Classical Heisenberg spins on the chain, with J₁, J₂, J₄ and J₅

The infinite chain has a site at every integer x, and R is the distance between two sites. Each site has a classical unit vector S in three dimensions, and H = Σ J Sᵢ·Sⱼ, counting each pair once, with couplings labelled by symmetry class.

class | R² | example | pairs per site
1 | 1 | 0 to 1 | 1
2 | 4 | 0 to 2 | 1
4 | 16 | −3 to 1 | 1
5 | 25 | −4 to 1 | 1

Bound the ground-state energy per site, E₀, for (J₁, J₂, J₄, J₅) = (20, 7, 1, 2), (12, 1, 1, 1), (−5, 4, 3, 5) and (−4, 2, 2, −3).

Decimal bounds are rounded outwards (lower ones down, upper ones up). Gaps come from the printed bounds.

The Luttinger–Tisza method relaxes |S| = 1 on every site to ⟨|S|²⟩ = 1 on average. The energy is then a quadratic form in Fourier modes, so E₀ ≥ min λ(k), where λ is Λ = ½ Σ J e^(ik·r), summed over the separations r. Here k·r = ux.
Λ = J₁ cos u + J₂ cos 2u + J₄ cos 4u + J₅ cos 5u

Symmetric points of the zone give:
k₁ = 0°: J₁ + J₂ + J₄ + J₅
k₂ = 180°: J₂ + J₄ − J₁ − J₅

For (20, 7, 1, 2), in terms of each class's mean C = ⟨Sᵢ·Sⱼ⟩, the energy per site is E = 20C₁ + 7C₂ + C₄ + 2C₅ ≥ −30. A squared sum of the spins a, b, c, … of a cluster is never negative, and averaging it over the cluster's symmetry images constrains these means. Brackets give the classes of its pairs. Elaborate squares can do better than simple ones, but are listed only where they match the best bound from λ.
On the straight row a at −4, b at 0, c at 1 [bc in class 1; ab in 4; ac in 5], L₁ = ⟨|a + b + c|²⟩ = 3 + 2C₁ + 2C₄ + 2C₅ ≥ 0.
On the straight row a at −1, b at 0, c at 1, d at 2 [ab, bc, cd in 1; ac, bd in 2; ad in a further class 3, with R² = 9], ⟨|a + 2b + 2c + d|²⟩ = 10 + 16C₁ + 8C₂ + 2C₃, so 5 + 8C₁ + 4C₂ + C₃ ≥ 0. On the straight row a at −2, b at −1, c at 0, d at 1, e at 2, f at 3 [ab, bc, cd, de, ef in 1; ac, bd, ce, df in 2; ad, be, cf in 3; ae, bf in 4; af in 5], ⟨|a + 2b + c − d − 2e − f|²⟩ = 12 + 14C₁ − 4C₂ − 8C₄ − 2C₅ − 12C₃, so 6 + 7C₁ − 2C₂ − 4C₄ − C₅ − 6C₃ ≥ 0. Adding these two with weights 6 and 1 cancels C₃ and leaves L₂ = 36 + 55C₁ + 22C₂ − 4C₄ − C₅ ≥ 0.
On the straight row a at −1, b at 0, c at 3, d at 4 [ab, cd in 1; bc in 3; ac, bd in 4; ad in 5], ⟨|2a + b + c + 2d|²⟩ = 10 + 8C₁ + 8C₄ + 8C₅ + 2C₃, so 5 + 4C₁ + 4C₄ + 4C₅ + C₃ ≥ 0. On the straight row a at −2, b at −1, c at 0, d at 1, e at 2, f at 3 [ab, bc, cd, de, ef in 1; ac, bd, ce, df in 2; ad, be, cf in 3; ae, bf in 4; af in 5], ⟨|3a + b − c − d + e + 3f|²⟩ = 22 + 10C₁ − 16C₂ + 12C₄ + 18C₅ − 10C₃, so 11 + 5C₁ − 8C₂ + 6C₄ + 9C₅ − 5C₃ ≥ 0. Adding these two with weights 5 and 1 cancels C₃ and leaves L₃ = 36 + 25C₁ − 8C₂ + 26C₄ + 29C₅ ≥ 0. So E + 15 = L₁ + (29/90)L₂ + (1/90)L₃ ≥ 0.
In floating point, λ = 30, −14 at the symmetric points. Along k = q, with t = cos q, λ = 32t⁵ + 8t⁴ − 40t³ + 6t² + 30t − 6, which is least at t = −1/2. The least found is −15, at k = 120°.
Coplanar spins at azimuth k·r on the site at r, with k = 120°, all at polar angle 90° (as whenever none is given), have C = (−1/2, −1/2, −1/2, −1/2) and E = −15. So E₀ = −15. Relative to the size of the upper bound, the gaps were 100% (bonds) and 0 (squares). The lower bound used only ⟨|S|²⟩ = 1, so it holds for every mode. The uniform mode has eigenvalue 30, so at magnetization M, E ≥ −15 + 45M², and a field h ≥ 90, which adds −hM, saturates the spins.

For (12, 1, 1, 1), E = 12C₁ + C₂ + C₄ + C₅ ≥ −15.
On the straight row −2, 0, 2 [ab, bc in 2; ac in 4], ⟨|2b − a − c|²⟩ = 6 − 8C₂ + 2C₄, so L₄ = 3 − 4C₂ + C₄ ≥ 0. So E + 11 = (1027/5130)L₂ + (203/5130)L₃ + (44/57)L₄ + (1/19)(1 + C₅) ≥ 0.
Here λ = 15, −11 at the symmetric points. The least found is −11, at k₂.
Collinear spins with k = 180° have C = (−1, 1, 1, −1) and E = −11. So E₀ = −11. The gaps were 36% (bonds) and 0 (squares).

For (−5, 4, 3, 5), E = −5C₁ + 4C₂ + 3C₄ + 5C₅ ≥ −17.
On the straight row 0, 1, 2 [ab, bc in 1; ac in 2], ⟨|2b − a − c|²⟩ = 6 − 8C₁ + 2C₂, so L₅ = 3 − 4C₁ + C₂ ≥ 0.
On the straight row a at −1, b at 0, c at 1, d at 3, e at 4 [ab, bc, de in 1; ac, cd in 2; bd, ce in 3; ad, be in 4; ae in 5], ⟨|2a − b + c + d + e|²⟩ = 8 − 4C₁ + 6C₂ + 2C₄ + 4C₅, so L₆ = 4 − 2C₁ + 3C₂ + C₄ + 2C₅ ≥ 0.
On the straight row a at −2, b at 0, c at 1, d at 2, e at 3 [bc, cd, de in 1; ab, bd, ce in 2; ac, be in 3; ad in 4; ae in 5], L₇ = ⟨|a + b − c + d + e|²⟩ = 5 − 2C₁ + 2C₂ + 2C₄ + 2C₅ ≥ 0. So E + 153/14 = (3/7)L₅ + (2/7)L₆ + (19/14)L₇ + (12/7)(1 + C₅) ≥ 0.
Here λ = 7, 7 at the symmetric points. Along k = q, with t = cos q, λ = 80t⁵ + 24t⁴ − 100t³ − 16t² + 20t − 1, which is least at t = 0.7652. The least found is −10.6533, at k = 40.1°. A grid of N steps along each reciprocal period misses at most B(2π/N)²/8, where B sums bounds on Λ's second derivatives in those phases. With B = 194, the grids N = 8, 64, 8192 (refined only where needed, in interval arithmetic) have the least λ = −10.0711, −10.6410, −10.6533, and so prove E₀ ≥ −25.1, −10.88, −10.6534.
Coplanar spins with k = 40.1° have C = (0.764921, 0.170209, −0.942057, −0.936672) and E ≤ −10.6533. So −10.6534 ≤ E₀ ≤ −10.6533. The gaps were 60% (bonds), 2.6% (squares) and 0.00094% (Luttinger–Tisza, all from the grid and rounding).

For (−4, 2, 2, −3), E = −4C₁ + 2C₂ + 2C₄ − 3C₅ ≥ −11.
On the sites of L₁, L₈ = ⟨|a + b − c|²⟩ = 3 − 2C₁ + 2C₄ − 2C₅ ≥ 0.
On the sites of L₅, L₉ = ⟨|a − b + c|²⟩ = 3 − 4C₁ + 2C₂ ≥ 0.
On the sites of L₄, L₁₀ = ⟨|a + b + c|²⟩ = 3 + 4C₂ + 2C₄ ≥ 0. So E + 31/5 = (4/5)L₈ + (3/5)L₉ + (1/5)L₁₀ + (7/5)(1 − C₅) ≥ 0.
Here λ = −3, 11 at the symmetric points. Along k = q, with t = cos q, λ = −48t⁵ + 16t⁴ + 60t³ − 12t² − 19t, which is least at t = 0.4206. The least found is −5.7810, at k = 65.1°. With B = 119, the grids N = 8, 64, 8192 have the least λ = −3, −5.7166, −5.78098, and so prove E₀ ≥ −12.2, −5.860, −5.7810.
Coplanar spins with k = 65.1° have C = (0.4210, −0.6455, −0.1668, 0.8241) and E ≤ −5.7809. So −5.7810 ≤ E₀ ≤ −5.7809. The gaps were 90% (bonds), 7.2% (squares) and 0.0017% (Luttinger–Tisza, all from the grid and rounding).